Casimir inequalities for a spin-½ Heisenberg strip with three sites, five squares and one pendant spin per cell

Each cell n ∈ ℤ has spins aₙ, bₙ and cₙ of length ½ (ħ = 1), and

H = Σₙ [aₙ·bₙ + aₙ·cₙ + cₙ·aₙ₊₂ + aₙ·aₙ₊₁ + cₙ·cₙ₊₁].

Bound the ground-state energy per cell, e, in exact rationals by adding angular momenta.

Bounds and percentage ranges are rounded outwards (lower ends down, upper ends up), but a fraction's decimal after ≈ is rounded to the nearest. The gap and percentages come from the printed bounds.

Averaged over n, let x = ⟨aₙ·bₙ⟩, y = ⟨aₙ·cₙ + cₙ·aₙ₊₂⟩/2, z = ⟨aₙ·aₙ₊₁⟩ and u = ⟨cₙ·cₙ₊₁⟩, so that e = x + 2y + z + u. A block here is two groups of spins, with one coupling inside each and one between them. The pairs in a group of total length A add up to [A(A + 1) − Σs(s + 1)]/2, and groups of lengths A ≥ B have a scalar product in [−B(A + 1), AB]. A block's lowest level, averaged over its images under the lattice's symmetries, is a linear inequality on the means, and a linear program combines these.

Single bonds give x ≥ −3/4, y ≥ −3/4, z ≥ −3/4 and u ≥ −3/4, so e ≥ −3/4 − 3/2 − 3/4 − 3/4 = −15/4 = −3.75.

Blocks of three spins:
- a₁·(b₁ + a₂) ≥ −½×(1 + 1), so x + z ≥ −1 (the last optimum had −3/2).
- c₁·(a₁ + a₃) ≥ −½×(1 + 1), so y ≥ −1/2 (was −3/4).
- c₂·(c₁ + c₃) ≥ −½×(1 + 1), so u ≥ −1/2 (was −3/4).
Then e = (x + z) + 2y + u ≥ −1 − 1 − 1/2 = −5/2 = −2.5. An optimal point is x = −1/2, y = −1/2, z = −1/2, u = −1/2.

Blocks of four spins:
- a₃·(c₁ + b₃ + c₃) ≥ −½×(3/2 + 1), so x + 2y ≥ −5/4 (was −3/2).
- a₂·(a₁ + b₂ + a₃) ≥ −½×(3/2 + 1), so x + 2z ≥ −5/4 (was −3/2).
- a₂·(a₁ + c₂ + a₃) ≥ −½×(3/2 + 1), so y + 2z ≥ −5/4 (was −3/2).
- c₂·(c₁ + a₂ + c₃) ≥ −½×(3/2 + 1), so y + 2u ≥ −5/4 (was −3/2).
Then e = (2/3)(x + 2y) + (1/3)(x + 2z) + (1/6)(y + 2z) + (1/2)(y + 2u) ≥ −5/6 − 5/12 − 5/24 − 5/8 = −25/12 ≈ −2.0833. An optimal point is x = −5/12, y = −5/12, z = −5/12, u = −5/12.

Blocks of five spins:
- a₃·(c₁ + a₂ + b₃ + c₃) ≥ −½×(2 + 1), so x + 2y + z ≥ −3/2 (was −5/3).
Then e = (1/4)(x + 2y) + (1/2)(x + 2y + z) + (1/4)(x + 2z) + (1/2)(y + 2u) ≥ −5/16 − 3/4 − 5/16 − 5/8 = −2. An optimal point is x = −3/4, y = −1/4, z = −1/4, u = −1/2. Such blocks of six gain nothing in x, y, z and u alone.

All two-group blocks of up to six among nine consecutive spins (ordered a₁, b₁, c₁, a₂, …), with 18 unknowns, stay at −2.

From above, take products of blocks in which two groups at full length are coupled to their least total spin. The projection theorem gives the moments, and a bond between blocks has their product. Periods of 1, 2 and 3 cells were searched.
- Single spins, repeated every two cells: point a₁, b₂, c₂ up and b₁, c₁, a₂ down. Then x = −1/4, y = −1/4, z = −1/4 and u = −1/4, so e ≤ −5/4 = −1.25.
- Pairs: nothing lower was found.
- Up to five spins: nothing lower was found.

Numerically, locally translation-invariant density matrices on 11 spins certify e ≥ −1.762 (1 s for the best cluster tried), and a matrix-product state of bond dimension 32 certifies e ≤ −1.691 (1 s). The gap between the rational bounds −2 and −5/4 is 0.750, about 44% of |e| ≈ 1.691. By the numerical bounds, the rational lower bound's own error is 31 to 42% of that gap.

The matrix-product state has x = −0.451, y = −0.305, z = −0.270 and u = −0.360 (uncertified). Its excess over −2 is the sum of each inequality's slack times its multiplier:

inequality | slack | multiplier | product
x + 2y ≥ −5/4 | 0.189 | 1/4 | 0.047
x + 2y + z ≥ −3/2 | 0.169 | 1/2 | 0.085
x + 2z ≥ −5/4 | 0.259 | 1/4 | 0.065
y + 2u ≥ −5/4 | 0.225 | 1/2 | 0.113

These products, from the rounded means, add up to 0.310.